Quantum Max Cut on a graph with 7 vertices and 9 edges

On 7 qubits, hᵢⱼ = (1 − SWAPᵢⱼ)/2 projects on a singlet. Bound the top eigenvalue λ of Σ hᵢⱼ over the 9 edges 1–2, 2–3, 2–5, 3–4, 3–5, 3–6, 4–5, 5–6, 6–7.

Bounds are rounded outwards (lower ones down, upper ones up). Percentages come from the printed bounds, and the share of λ that the matching achieves is rounded down.

Any state's score bounds λ from below. A maximum cut, {1,3,5,7} | {2,4,6}, misses 3–5, and scores 8/2 as a product state. Singlets on the matching 2–5, 3–4, 6–7 leave 1/4 on the other edges, and score 3 + 6/4 = 4.5.

From above, a star of d edges has Σh ≤ (d+1)/2, so the positive parts of 2⟨h⟩ − 1 form a fractional matching. Its dual, yᵢ + yⱼ ≥ 1 with y = 1 on {2,6} and 1/2 on {3,4,5} (0 elsewhere), gives λ ≤ (9 + 3.5)/2 = 6.25.

Squares of Hermitian operators are nonnegative, and expand by h² = h and {hᵢⱼ, hᵢₖ} = (hᵢⱼ + hᵢₖ − hⱼₖ)/2. Images are under the 4 symmetries generated by (3 5) and (1 7)(2 6).
  (9 − 5h₁₂ − 4(h₂₃ + h₂₅))² = 81 − 45h₁₂ − 38(h₂₃ + h₂₅) − 10(h₁₃ + h₁₅) − 8h₃₅, weight 6, 2 images
  (2 − (h₂₃ + h₃₄ + h₃₅ + h₃₆))² = 4 − 1.5(h₂₃ + h₃₄ + h₃₅ + h₃₆) − 0.5(h₂₄ + h₂₅ + h₂₆ + h₄₅ + h₄₆ + h₅₆), weight 21, 2 images
  (3 − 2(h₃₄ + h₃₅ + h₄₅))² = 9 − 6(h₃₄ + h₃₅ + h₄₅), weight 38
The weighted sum is ≥ 0, with constant 2×6×81 + 2×21×4 + 38×9 = 1482. Dropping non-edges, each coefficient of −h should reach 270:
  1–2, 6–7: 6×45 = 270
  2–3, 2–5, 3–6, 5–6: 6×38 + 21×1.5 + 21×0.5 = 270
  3–4, 4–5: 21×1.5 + 21×0.5 + 38×6 = 270
  3–5: 2×6×8 + 2×21×1.5 + 38×6 = 387
So λ ≤ 1482/270 < 5.4889.

Diagonalization certifies 5.29844 ≤ λ ≤ 5.29845. Measured from the lower end, the stars are 18% off and these squares 3.6%. At level k of a hierarchy, a semidefinite program finds the best sum of squares of degree-k polynomials in Paulis or swaps:
  Pauli level 1 (10 moments): λ ≤ 7.5001, 42% off
  swap level 1 (47 moments): λ ≤ 5.3342, 0.67% off
  Pauli level 2 (47 moments): λ ≤ 5.3002, 0.033% off
  swap level 2 (81 moments, 0.5 s): λ ≤ 5.29845, <0.001% off

Uncertified ⟨h⟩ at swap level 1 (in brackets, the top eigenstate), for one edge of each symmetry class: 0.76 (0.76) on 1–2, 0.59 (0.58) on 2–3, 0.71 (0.72) on 3–4, 0.04 (0.00) on 3–5. The relaxation puts 7.534 on the 21 pairs within {1…7}, where a total spin ≥ 1/2 allows (7 − 1)(7 + 3)/8 = 7.5. That constraint alone gives 5.3290, closing 15% of the gap.

Total spin 7/2 scores 0. For each lower total spin S, the top eigenvalue, and its bound from swap level 1 with ⟨hS²⟩ = S(S+1)⟨h⟩ imposed:
  S = 5/2, irrep [6,1], dimension 7 − 1 = 6: x/2 ≈ 2.707, where x² − 8x + 14 = 0; bound 2.708
  S = 3/2, irrep [5,2], dimension 21 − 7 = 14: 4.445; bound 4.481
  S = 1/2, irrep [4,3], dimension 35 − 21 = 14: x/2 ≈ 5.298, where x⁴ − 28x³ + 281x² − 1192x + 1786 = 0; bound 5.327
Only S = 1/2 has a bound reaching λ.

By the printed squares alone, the matching achieves 4.5/5.4889 ≥ 81.9% of λ.